Moment hierarchy for a Kitaev–Heisenberg-type model on a bond-depleted checkerboard lattice, K = (1, 1), J = 0.1

Spins 1/2 with Pauli matrices σ = (X, Y, Z) sit on an infinite checkerboard lattice with 1/2 of its bonds removed. Its 2D cell has four sites (A1 to A4), and A4(1,0) is A4 shifted by (1,0) cells. Each cell's six bonds form two symmetry classes:
class 1, K₁ = 1: x-bonds A1–A4, A2–A3 (making dimers)
class 2, K₂ = 1: y-bonds A1–A2, A3–A4(1,0); z-bonds A1–A2(−1,−1), A3–A4(0,1) (making chains)
H = Σ K σᵞᵢσᵞⱼ + J Σ σᵢ·σⱼ counts each bond once, with J = 0.1. Here γ is the bond's own axis. Bound the ground-state energy per site, e.

Bounds and proved ranges are rounded outwards (lower ends down, upper ends up). Gaps and percentages come from the printed numbers.

Let k₁, k₂ be the means of ⟨σᵞσᵞ⟩ over each class and c₁, c₂ those of ⟨σ·σ⟩ over each class. Then e = 0.5 k₁ + k₂ + 0.05 c₁ + 0.1 c₂. A symmetry that permutes the bonds' axes permutes X, Y and Z with them, by a rotation that includes time reversal if the permutation is odd. One bond is diagonal in Bell states, with levels −1.3, −0.9, 1.1, 1.1. Term by term, e ≥ −(3/2) × 1.3 = −1.9500.

Any state bounds e from above. These repeat a unit along the given cell vectors, perhaps with commuting or disjoint gates on top, so that interval arithmetic can evaluate them on the infinite lattice.
optimized unit | repeated by | e ≤
four unentangled spins | (1,0) (0,1) | −0.65 + 10⁻⁶
four spins with 6 commuting gates exp(−iθSᶻSᶻ), one a bond, in local axes | (1,0) (0,1) | −0.9182
one 16-site cluster | (2,0) (0,2) | −0.9192
one 16-site cluster joined by four 4-site gates | (2,1) (0,2) | −0.9499

The matrix ⟨P†Q⟩ over any list of operators is positive semidefinite in every state. A ground state averaged over symmetries keeps its energy, so entries can be equated under translations and 4 point operations, and many vanish or coincide by spin symmetries and time reversal. Optimizing over the remaining entries, or moments, is a semidefinite program, whose dual certificate is verified in interval arithmetic. The list is centred on A1, with 1 included, and reach is the sum of an operator's sites' distances from the centre, in bonds. For example, with A1, A4, A2, A2(−1,−1) as sites 0 to 3, the matrix's real part includes
P \ Q | X₀ | X₁ | X₂ | iZ₀Y₂ | iZ₀Y₃
X₀ | 1 | k₁ | ⟨X₀X₂⟩ | k₂ | ⟨Y₀Y₃⟩
X₁ | k₁ | 1 | ⟨X₁X₂⟩ | 0 | 0
X₂ | ⟨X₀X₂⟩ | ⟨X₁X₂⟩ | 1 | −⟨Y₀Y₃⟩ | 0
iZ₀Y₂ | k₂ | 0 | −⟨Y₀Y₃⟩ | 1 | ⟨Y₂Y₃⟩
iZ₀Y₃ | ⟨Y₀Y₃⟩ | 0 | 0 | ⟨Y₂Y₃⟩ | 1

rung | operators added (how many) | moments | e ≥ | relative gap to −0.9499 | uncertified k₁, k₂, c₁, c₂ | seconds
1 | X, Y, Z to reach 1 (12); H's own bond strings to reach 1 (9) | 15 | −1.1259 | 19% | −0.58, −0.58, −1.73, −1.73 | <0.1
2 | X, Y, Z to reach 3 (66); H's own bond strings to reach 3 (27) | 330 | −1.1259 | 19% | −0.58, −0.58, −1.73, −1.73 | <0.1
3 | other Pauli strings on bonds to reach 1 (18) | 330 | −1.0654 | 12% | −0.55, −0.56, −1.55, −1.54 | <0.1
4 | products of spins two steps apart to reach 2 (81) | 825 | −1.0482 | 10% | −0.54, −0.55, −1.50, −1.50 | 0.3
5 | three-spin products to reach 2 (81) | 1365 | −1.0481 | 10% | −0.54, −0.55, −1.50, −1.50 | 1
6 | other Pauli strings on bonds to reach 5 (126); three-spin products to reach 3 (243) | 3870 | −1.0230 | 7.7% | −0.53, −0.53, −1.47, −1.47 | 13
Three-spin products live on connected triples.

Starting from rung 5's −1.0481, each group of operators is either dropped or extended by one shell, and the extensions' gains were used to choose rung 6:
operators | e ≥ if dropped | next reach (how many) | moments | e ≥ if extended
X, Y, Z | −1.0829 | 4 (126) | 2772 | −1.0417
H's own bond strings | −1.0482 | 5 (63) | 2391 | −1.0441
other Pauli strings on bonds | −1.0788 | 3 (54) | 1581 | −1.0422
products of spins two steps apart | −1.0654 | not run | – | –
three-spin products | −1.0482 | 3 (243) | 2505 | −1.0275
Dropping X, Y, Z costs most, 0.0348 or 35% of that rung's gap. Of the extensions that were run, that of three-spin products gains most, 0.0206 or 21% of that rung's gap.

Rung 6 raises the −1.9500 found by hand to −1.0230, with a separate certificate that isn't printed. So −1.0230 ≤ e ≤ −0.9499, which is 0.2999 to 0.3730 below the unentangled state's −0.65. Diagonalizing 16 sites with periods (2,0) (0,2) gives an uncertified −1.0135. Minimizing and maximizing a mean under rung 5 and e ≤ −0.9499 bounds it too.
symmetry-averaged mean | rung 6, uncertified | best trial state | proved range
k₁ | −0.534 | −0.439 | −0.880 to −0.134
k₂ | −0.535 | −0.522 | −0.681 to −0.293
c₁ | −1.468 | −1.560 | not run
c₂ | −1.473 | −1.303 | −1.868 to −0.219

At other values of J, rung 5 and a state with commuting gates, its repeating unit and angles chosen afresh for each row, give these bounds, beside the rung's uncertified means:
J | e ≥ | e ≤ | relative gap | k₁ | k₂ | c₁ | c₂
−0.5 | −1.1816 | −1.0382 | 14% | −0.53 | −0.53 | 0.53 | 0.53
−0.3 | −1.0276 | −0.9021 | 14% | −0.53 | −0.54 | 0.50 | 0.50
−0.1 | −0.8839 | −0.7749 | 14% | −0.54 | −0.55 | 0.44 | 0.43
0.3 | −1.5112 | −1.3261 | 14% | −0.54 | −0.54 | −1.55 | −1.56
0.5 | −1.9805 | −1.7382 | 14% | −0.54 | −0.54 | −1.56 | −1.57
0.9 | −2.9224 | −2.5660 | 14% | −0.53 | −0.53 | −1.57 | −1.57